Closed-form bounds for a benzenoid C₃₃H₁₉ radical of eight rings in the Hubbard model

The molecule is C₃₃H₁₉, with the SMILES [CH]1C=CC=C2C=CC3=CC4=CC5=C6C(=CC7=CC=CC=C75)C5=CC=CC=C5C=C6C4=CC3=C12. Its 33 carbons, numbered in that order, have one π orbital each, and the 40 bonds are 1–2–…–21, 22–23–…–33, 1–33, 5–33, 8–32, 10–30, 12–21, 13–29, 14–22, 16–21 and 22–27. The Hamiltonian is H = −t Σ hᵢⱼ + U Σ nᵢ↑nᵢ↓, where hᵢⱼ = Σσ (c†ᵢσ cⱼσ + h.c.) hops along a bond. Here t = 1 and U = 2, so energies are in units of t.

We bracket E₀, the lowest energy of this finite lattice model with 33 π electrons, from the bond graph and its spectrum. Working figures are rounded, while bounds come from interval arithmetic.

Bounds are rounded outwards (lower ones down, upper ones up), and working figures to the nearest. Gaps and percentages come from the printed bounds.

The graph is bipartite, with the 17 atoms 1, 3, 5, 7, 9, 11, 13, 15, 17, 19, 21, 22, 24, 26, 28, 30 and 32 on one sublattice and 16 on the other, so by Lieb's theorem the ground state has spin 1/2. Its adjacency matrix A has one zero eigenvalue, and the others are ±x, where y = x² solves y¹⁶ − 40y¹⁵ + 719y¹⁴ − … + 6393 = 0. So x = 2.6212, 2.4285, 2.2002, 2.1171, 1.8016, 1.6167, 1.5501, 1.4330, 1.3175, 1.1908, 1.1657, 1, 0.9149, 0.7425, 0.6553 and 0.5120. Dropping the repulsion gives E₀ ≥ −2Σx ≥ −46.535.

At half filling the repulsion equals Σ(nᵢ − 1)². Give each atom all of its repulsion and half of each hop. Its d neighbours act as one orbital with hopping √d/2, so that star's lowest energy is 0.5 − √(0.25 + d). With 19 of degree 2 and 14 of degree 3, E₀ ≥ −19×1.0000 − 14×1.3028 = −37.2392.

Langer and Mattis's bound splits H − 16.5 by spin, into two copies of Tσ + 0.5Σsᵢ(nᵢσ − ½), where Tσ is one spin's hopping and sᵢ = 2nᵢ,−σ − 1 = ±1 is conserved. With s the diagonal matrix of those signs, each is at least −½tr√(A² + 0.25 − 0.5(As + sA)). Changing sign on one sublattice reverses only the last term, so by concavity it can be dropped:
E₀ ≥ 16.5 − tr√(A² + 0.25) ≈ 16.5 − 2(2.6685 + 2.4794 + 2.2563 + 2.1753 + 1.8697 + 1.6923 + 1.6287 + 1.5177 + 1.4092 + 1.2915 + 1.2684 + 1.1180 + 1.0426 + 0.8952 + 0.8243 + 0.7156) − 0.5 = −33.7054, and the certified bound is E₀ ≥ −33.706.

Counting closed walks avoids the eigenvalues. From tr A² = 80, Jensen's inequality gives E₀ ≥ 16.5 − 33√(80/33 + 0.25) ≥ −37.466. The graph has 40 bonds, 61 two-bond paths, 94 three-bond paths, 14 three-armed stars and eight 6-cycles, so tr A⁴ = 2×40 + 4×61 = 324 and tr A⁶ = 2×40 + 12×61 + 6×94 + 12×14 + 12×8 = 1640. The Gauss rule with these moments of y = x² has nodes at the roots of 1073y² − 7050y + 6556, 1.1213 and 5.4491, with weights 23.0648 and 9.9352. It can only overestimate √(y + 0.25), whose fourth derivative is negative, so E₀ ≥ −34.228, which recovers 86% of the 3.760 that Jensen lost.

For upper bounds, let the two spins fill the negative levels of −A with opposite staggered potentials ±Δ. At Δ = 0.2, with ω = √(x² + Δ²), each eigenvalue ±x contributes −x²/ω to the hopping energy and Δ/ω to the total staggered moment.

x | eigenvalues | ω | x²/ω | Δ/ω
2.6212 | 2 | 2.6288 | 2.6136 | 0.0761
2.4285 | 2 | 2.4367 | 2.4203 | 0.0821
2.2002 | 2 | 2.2093 | 2.1911 | 0.0905
2.1171 | 2 | 2.1265 | 2.1077 | 0.0941
1.8016 | 2 | 1.8127 | 1.7906 | 0.1103
1.6167 | 2 | 1.6290 | 1.6045 | 0.1228
1.5501 | 2 | 1.5629 | 1.5374 | 0.1280
1.4330 | 2 | 1.4469 | 1.4192 | 0.1382
1.3175 | 2 | 1.3326 | 1.3026 | 0.1501
1.1908 | 2 | 1.2075 | 1.1743 | 0.1656
1.1657 | 2 | 1.1827 | 1.1489 | 0.1691
1.0000 | 2 | 1.0198 | 0.9806 | 0.1961
0.9149 | 2 | 0.9365 | 0.8938 | 0.2136
0.7425 | 2 | 0.7690 | 0.7169 | 0.2601
0.6553 | 2 | 0.6851 | 0.6268 | 0.2919
0.5120 | 2 | 0.5497 | 0.4769 | 0.3638
0.0000 | 1 | 0.2000 | 0.0000 | 1.0000

The hopping energy is −46.0104, and the moment per atom is m = 0.19105. Each atom's double occupancy is (1 − mᵢ²)/4, and uneven moments only lower the total, so this spin-density wave's repulsion is at most 16.5(1 − m²) ≈ 15.8977, and E₀ ≤ −30.112. A self-consistent unrestricted determinant reaches −30.170, with |n↑ − n↓| = 0.37 (11), 0.35 (15), 0.34 (28), 0.25 (9), 0.18 (17, 31), 0.17 (26), 0.16 (12), 0.15 (13, 14, 19, 24, 29), 0.14 (20, 21, 23, 30), 0.13 (6, 7, 10, 18, 22, 25), 0.12 (32), 0.11 (16, 27), 0.10 (8), 0.08 (1, 4), 0.07 (2, 3, 33) and 0.06 (5) on the atoms in brackets.

A product of singlets puts the six-electron ground state on the hexagons {1, 2, 3, 4, 5, 33}, {8, 9, 10, 30, 31, 32}, {12, 13, 14, 15, 16, 21} and {22, 23, 24, 25, 26, 27} (at most −5.4094 each) and the two-electron one on 6–7, 17–18, 19–20 and 28–29 (1 − √5 = −1.2361 each), and leaves one electron on atom 11. The other 12 bonds average to zero, so E₀ ≤ −26.581.

With the unrestricted determinant, −33.706 ≤ E₀ ≤ −30.170, a gap of 12% of that state's binding energy from separate atoms. Redoing the closed-form constructions at other U gives:

U | E₀ ≥ | ≤ spin-density wave | ≤ product of singlets | gap to the best of these
0.5 | −42.746 | −42.413 | −36.163 | 0.79%
1 | −39.368 | −38.292 | −32.650 | 2.8%
4 | −25.646 | −18.302 | −17.988 | 40%
8 | −16.718 | −9.758 | −10.080 | 66%
16 | −9.450 | −4.968 | −5.226 | 81%